One electron on the bare nuclei of C₃H₇NO (SMILES CCC(N)=O)

The 12 nuclei of C₃H₇NO are fixed by this idealized Z-matrix, in bohr and degrees:
C1
C2 C1 2.85
C3 C2 2.85 C1 112
N4 C3 2.6 C2 114 C1 180
O5 C3 2.3 C2 125 C1 0
H6 C1 2.05 C2 111 C3 −60
H7 C1 2.05 C2 111 C3 60
H8 C1 2.05 C2 110 C3 180
H9 C2 2.05 C1 110 H6 180
H10 C2 2.05 C1 110 H6 60
H11 N4 1.9 C3 117 C2 175
H12 N4 1.9 C3 123 C2 10
One nonrelativistic electron in ℝ³ has H = −½Δ − Σ Zᵢ/rᵢ in atomic units. We enclose the deepest levels of this ion, C₃H₇NO³⁹⁺.

Bounds are rounded outwards (lower ones down, upper ones up). Percentages come from the printed numbers.

Near a nucleus Z, the other 11 attract by Φ + U₁ + U₂ + …, where the multipole Uₗ has the angular mean square (Mₗrˡ)²/(2l+1), so M₁ is the field. Its 1s level should be near e = −Z²/2 − Φ. Distances are shown rounded, but all sums use them unrounded.
C1: Φ = 6/2.85 + 6/4.73 + 7/7.07 + 8/5.29 + 3×1/2.05 + 2×1/4.04 + 1/8.57 + 1/7.70 ≈ 8.082, so e ≈ −26.082. The fields, 0.74 from C2, 0.29 from O5, 0.27 from C3, 0.24 from H6 and 7 more, combine to M₁ = 1.20; M₂ = 0.235 and M₃ = 0.195.
C2: Φ = 2×6/2.85 + 7/4.57 + 8/4.58 + 2×1/4.06 + 1/4.04 + 2×1/2.05 + 1/6.31 + 1/4.91 ≈ 9.567, so e ≈ −27.567. The fields, 0.74 from C1, 0.74 from C3, 0.38 from O5, 0.33 from N4 and 7 more, combine to M₁ = 1.08; M₂ = 0.289 and M₃ = 0.233.
C3: Φ = 6/4.73 + 6/2.85 + 7/2.6 + 8/2.3 + 2×1/5.22 + 1/6.50 + 2×1/3.99 + 1/3.85 + 1/3.97 ≈ 11.095, so e ≈ −29.095. The fields, 1.5 from O5, 1.0 from N4, 0.74 from C2, 0.27 from C1 and 7 more, combine to M₁ = 0.418; M₂ = 0.769 and M₃ = 0.431.
N4: Φ = 6/7.07 + 6/4.57 + 6/2.6 + 8/4.27 + 2×1/7.65 + 1/8.59 + 2×1/5.02 + 2×1/1.9 ≈ 8.172, so e ≈ −32.672. The fields, 0.89 from C3, 0.44 from O5, 0.29 from C2, 0.28 from H11 and 7 more, combine to M₁ = 1.44; M₂ = 0.485 and M₃ = 0.231.
O5: Φ = 6/5.29 + 6/4.58 + 6/2.3 + 7/4.27 + 2×1/5.23 + 1/7.32 + 2×1/5.85 + 1/4.66 + 1/5.99 ≈ 7.937, so e ≈ −39.937. The fields, 1.1 from C3, 0.38 from N4, 0.29 from C2, 0.21 from C1 and 7 more, combine to M₁ = 1.94; M₂ = 0.586 and M₃ = 0.222.

Cutting space into disjoint balls and their exterior, with Neumann conditions, lowers every level. For a nucleus alone in a ball of radius d, the slopes of hydrogen's regular s and p solutions at Zd give floors, in units of Z²: O (d = 1) has its first two levels above −0.501×64 and −0.159×64; N (d = 0.8) has its first two levels above −0.503×49 and −0.181×49; C (d = 0.8) has its first two levels above −0.509×36 and −0.193×36; H (d = 0.6) has no level under −2.557. In C3's ball the others attract by at most Σ Z/(distance − 0.8) ≈ 6/3.93 + 6/2.05 + 7/1.8 + 8/1.5 + 2×1/4.42 + 1/5.70 + 2×1/3.19 + 1/3.05 + 1/3.17, which rounds up to 15.6. The exterior's potential is harmonic, so it is lowest on some ball's surface. For each ball, here are that attraction, the floors under its first two levels, and the floor under the potential on its surface.
ball | others | first | second | surface
C1 | 10.7 | −29.1 | −17.7 | −18.2
C2 | 12.8 | −31.2 | −19.8 | −20.3
C3 | 15.6 | −34.0 | −22.6 | −23.1
N4 | 11.0 | −35.7 | −19.9 | −19.8
O5 | 11.4 | −43.5 | −21.6 | −19.4
H9 (the worst H) | 12.3 | −14.9 | – | −14.0
So at most 5 levels lie under ρ = −23.1, set by C3's surface, and the ground energy is at least −43.5, against −800 for the united atom.

With that count, Temple's lower bound lies about σ²/(−23.1 − e) under the energy of a trial function with variance σ². A plain 1s has σ² ≈ M₁²/Z² + 9M₂²/2Z⁴ + 45M₃²/Z⁶. The factor 1 + Σ Uₗ(1/(lZ²) + r/((l+1)Z)), over l ≤ L, cancels those multipoles and gains about 9M₁²/4Z⁴ + 15M₂²/2Z⁶ + 525M₃²/8Z⁸.
C1: σ² ≈ 1.20²/36 + 0.235²/288 + 0.195²/1037 ≈ 0.040, and with every remainder bounded it is at most 0.041, costing 0.041/2.98 = 0.014. Polarizing gains 0.0025 + 8.9×10⁻⁶ + 1.5×10⁻⁶, and leaves σ² ≤ 0.00045, 0.00012, 7.1×10⁻⁵ for L = 1, 2, 3.
C2: σ² ≈ 1.08²/36 + 0.289²/288 + 0.233²/1037 ≈ 0.033, and with every remainder bounded it is at most 0.034, costing 0.034/4.47 = 0.0076. Polarizing gains 0.0020 + 1.3×10⁻⁵ + 2.1×10⁻⁶, and leaves σ² ≤ 0.00046, 0.00012, 4.8×10⁻⁵ for L = 1, 2, 3.
C3: σ² ≈ 0.418²/36 + 0.769²/288 + 0.431²/1037 ≈ 0.0071, and with every remainder bounded it is at most 0.0073, costing 0.0073/6.00 = 0.0012. Polarizing gains 0.00030 + 9.5×10⁻⁵ + 7.3×10⁻⁶, and leaves σ² ≤ 0.0025, 0.00026, 3.3×10⁻⁵ for L = 1, 2, 3.
N4: σ² ≈ 1.44²/49 + 0.485²/534 + 0.231²/2614 ≈ 0.043, and with every remainder bounded it is at most 0.044, costing 0.044/9.57 = 0.0046. Polarizing gains 0.0019 + 1.5×10⁻⁵ + 6.1×10⁻⁷, and leaves σ² ≤ 0.00065, 6.5×10⁻⁵, 3.8×10⁻⁵ for L = 1, 2, 3.
O5: σ² ≈ 1.94²/64 + 0.586²/910 + 0.222²/5825 ≈ 0.059, and with every remainder bounded it is at most 0.060, costing 0.060/16.8 = 0.0036. Polarizing gains 0.0021 + 9.8×10⁻⁶ + 1.9×10⁻⁷, and leaves σ² ≤ 0.00057, 4.8×10⁻⁵, 3.6×10⁻⁵ for L = 1, 2, 3.

Lehmann's method treats the 5 functions together: if (H−λ)(H−ρ) is negative on the span of m of them, m levels lie between λ and ρ. Terms between sites are bounded by Cauchy–Schwarz. This and Ritz's upper bounds take 0.6 s of interval arithmetic. The table has each level's enclosure without polarization, its widths before rounding as L grows, and the best enclosure.
level | near | L=0 | widths at L=1, 2, 3 | best | width/Φ
1 | O5 | [−39.9406, −39.9370] | 3×10⁻⁵, 3×10⁻⁶, 2×10⁻⁶ | [−39.939147, −39.939144] | 4×10⁻⁵%
2 | N4 | [−32.6769, −32.6723] | 7×10⁻⁵, 6×10⁻⁶, 4×10⁻⁶ | [−32.674334, −32.674329] | 6×10⁻⁵%
3 | C3 | [−29.0967, −29.0954] | 0.0004, 4×10⁻⁵, 7×10⁻⁶ | [−29.095835, −29.095827] | 7×10⁻⁵%
4 | C2 | [−27.5748, −27.5673] | 0.0001, 3×10⁻⁵, 1×10⁻⁵ | [−27.56939, −27.56936] | 0.0003%
5 | C1 | [−26.097, −26.082] | 0.0001, 4×10⁻⁵, 2×10⁻⁵ | [−26.08502, −26.08499] | 0.0004%

The C levels spread over at least 3.01, from C3 up to C1. To more digits C1's e is in [−26.0824770, −26.0824769], so level 5 lies between 0.00251 and 0.00255 below it. The balls' −43.5 was 8.9% too low.